Ground-state bootstrap of three planar rotors with cosine coupling

The angles φⱼ have period 2π, and nⱼ = −i ∂/∂φⱼ has no cut-off. H = 0.5n₁² + n₂² + n₃² + V, with
  V = 2 cos(φ₁ − φ₃) − 2 cos(φ₁ − φ₂) − cos(φ₂ + φ₃).
Bound the ground energy E₀ on both sides.

Bounds are rounded outwards (lower ones down, upper ones up). Gaps and growth factors come from the printed numbers.

The ground state is invariant under (φ₁, φ₂, φ₃) → (−φ₁, −φ₂, −φ₃), (φ₁, φ₂, φ₃) → (φ₁ + π, φ₂ + π, φ₃ + π) and (φ₂, φ₃) → (φ₃ + π, φ₂ + π). For an angle θ, write i[H, θ] = 2κm with [θ, m] = i, and V′ = i[m, V]. The stationarity of m sin tθ is the recursion 2κt⟨m cos tθ m⟩ = ⟨V′ sin tθ⟩ − ½κt³⟨cos tθ⟩. For instance, at t = 1:
  θ = φ₁ − φ₃: κ = 1.5, m = (n₁ − 2n₃)/3, V′ = (−6 sin(φ₁ − φ₃) + 2 sin(φ₁ − φ₂) − 2 sin(φ₂ + φ₃))/3
    ⟨m cos θ m⟩ = (−12 + 4⟨cos(φ₁ + φ₂)⟩ − 9⟨cos(φ₁ − φ₃)⟩ + 4⟨cos(φ₂ − φ₃)⟩ + 12⟨cos(2φ₁ − 2φ₃)⟩ − 4⟨cos(2φ₁ − φ₂ − φ₃)⟩ − 4⟨cos(φ₁ − φ₂ − 2φ₃)⟩)/36
  θ = φ₂ + φ₃: κ = 2, m = 0.5n₂ + 0.5n₃, V′ = sin(φ₁ − φ₃) − sin(φ₁ − φ₂) + sin(φ₂ + φ₃)
    ⟨m cos θ m⟩ = 0.125 − 0.125⟨cos(φ₁ + φ₂)⟩ + 0.125⟨cos(φ₁ + φ₃)⟩ − 0.25⟨cos(φ₂ + φ₃)⟩ + 0.125⟨cos(φ₁ − φ₂ − 2φ₃)⟩ − 0.125⟨cos(φ₁ − 2φ₂ − φ₃)⟩ − 0.125⟨cos(2φ₂ + 2φ₃)⟩

For a real periodic F, H is the local energy ε = (H exp F)/exp F plus a positive form in the operators ∂ⱼ − ∂ⱼF. Take
  F = −0.6 cos(φ₁ − φ₃) + 0.6 cos(φ₁ − φ₂) + 0.2 cos(φ₂ + φ₃)
  ∂₁F = 0.6 sin(φ₁ − φ₃) − 0.6 sin(φ₁ − φ₂)
  ∂₂F = 0.6 sin(φ₁ − φ₂) − 0.2 sin(φ₂ + φ₃)
  ∂₃F = −0.6 sin(φ₁ − φ₃) − 0.2 sin(φ₂ + φ₃)
  ε = −0.58 + 0.12 cos(φ₁ + φ₂) − 0.12 cos(φ₁ + φ₃) + 1.1 cos(φ₁ − φ₃) − 1.1 cos(φ₁ − φ₂) − 0.6 cos(φ₂ + φ₃) + 0.18 cos(φ₂ − φ₃) + 0.27 cos(2φ₁ − 2φ₃) − 0.18 cos(2φ₁ − φ₂ − φ₃) + 0.27 cos(2φ₁ − 2φ₂) − 0.12 cos(φ₁ − φ₂ − 2φ₃) + 0.12 cos(φ₁ − 2φ₂ − φ₃) + 0.04 cos(2φ₂ + 2φ₃)
A sum of squares proves ε ≥ −3, so E₀ ≥ −3.

At level L, an operator O combines products of up to L of V's exponentials, and of up to L − 1 with one nⱼ. Every state has ⟨O†O⟩ ≥ 0, and the ground state is stationary and has ⟨O†[H, O]⟩ ≥ 0 too. The least and greatest ⟨H⟩ that they allow bound E₀, by exactly checked semidefinite duals. The gap is from the lower bound to the best trial energy, relative to the energy gained from V, −E₀ ≈ 2.10.

L | operators | lower, from ⟨O†O⟩ alone | lower | upper | gap | seconds
1 | 10 | −2.52 | −2.40 | none | 0.14 | 0.07
2 | 46 | −2.154 | −2.120 | −0.94 | 0.0081 | 0.5
3 | 138 | −2.115 | −2.10362 | −1.79 | 2.8×10⁻⁴ | 22

Trial states give E₀ ≤ −1.87 (a product state) and E₀ ≤ −2.10304 (all |nⱼ| ≤ 9). With constraints left out at level 2:

restriction | lower | distance from the best trial energy grows by
no exponential multiplies an nⱼ | −2.190 | ×5.1
only multiples of one term's angle | −2.127 | ×1.4
⟨O†[H, O]⟩ ≥ 0 only at level 1, stationarity kept | −2.151 | ×2.8
no product of two exponentials | −2.174 | ×4.2
no new operator uses φ₂ + φ₃ | −2.188 | ×5.0

The constraints bound other means too. The last two columns are uncertified.

mean of | certified at level 2, with ⟨H⟩ ≤ the trial energy | an optimum of ⟨O†O⟩ ≥ 0 at level 1 | product state
cos(φ₁ − φ₂) | [0.677, 0.711] | 0.71 | 0.66
cos(φ₂ + φ₃) | [0.46, 0.57] | 0.58 | 0.60
n₁² | [0.60, 0.75] | 0.52 | 0.81
n₁n₂ | [−0.242, −0.186] | −0.15 | 0 within 10⁻⁴
n₃² | [0.398, 0.469] | 0.32 | 0.48

Second-order perturbation theory gives −2.917, which is provably too low. The harmonic approximation min V + ½Σω, with min V ≈ −5 and ω ≈ 1.24, 2, 3.24, gives −1.76, which is provably too high.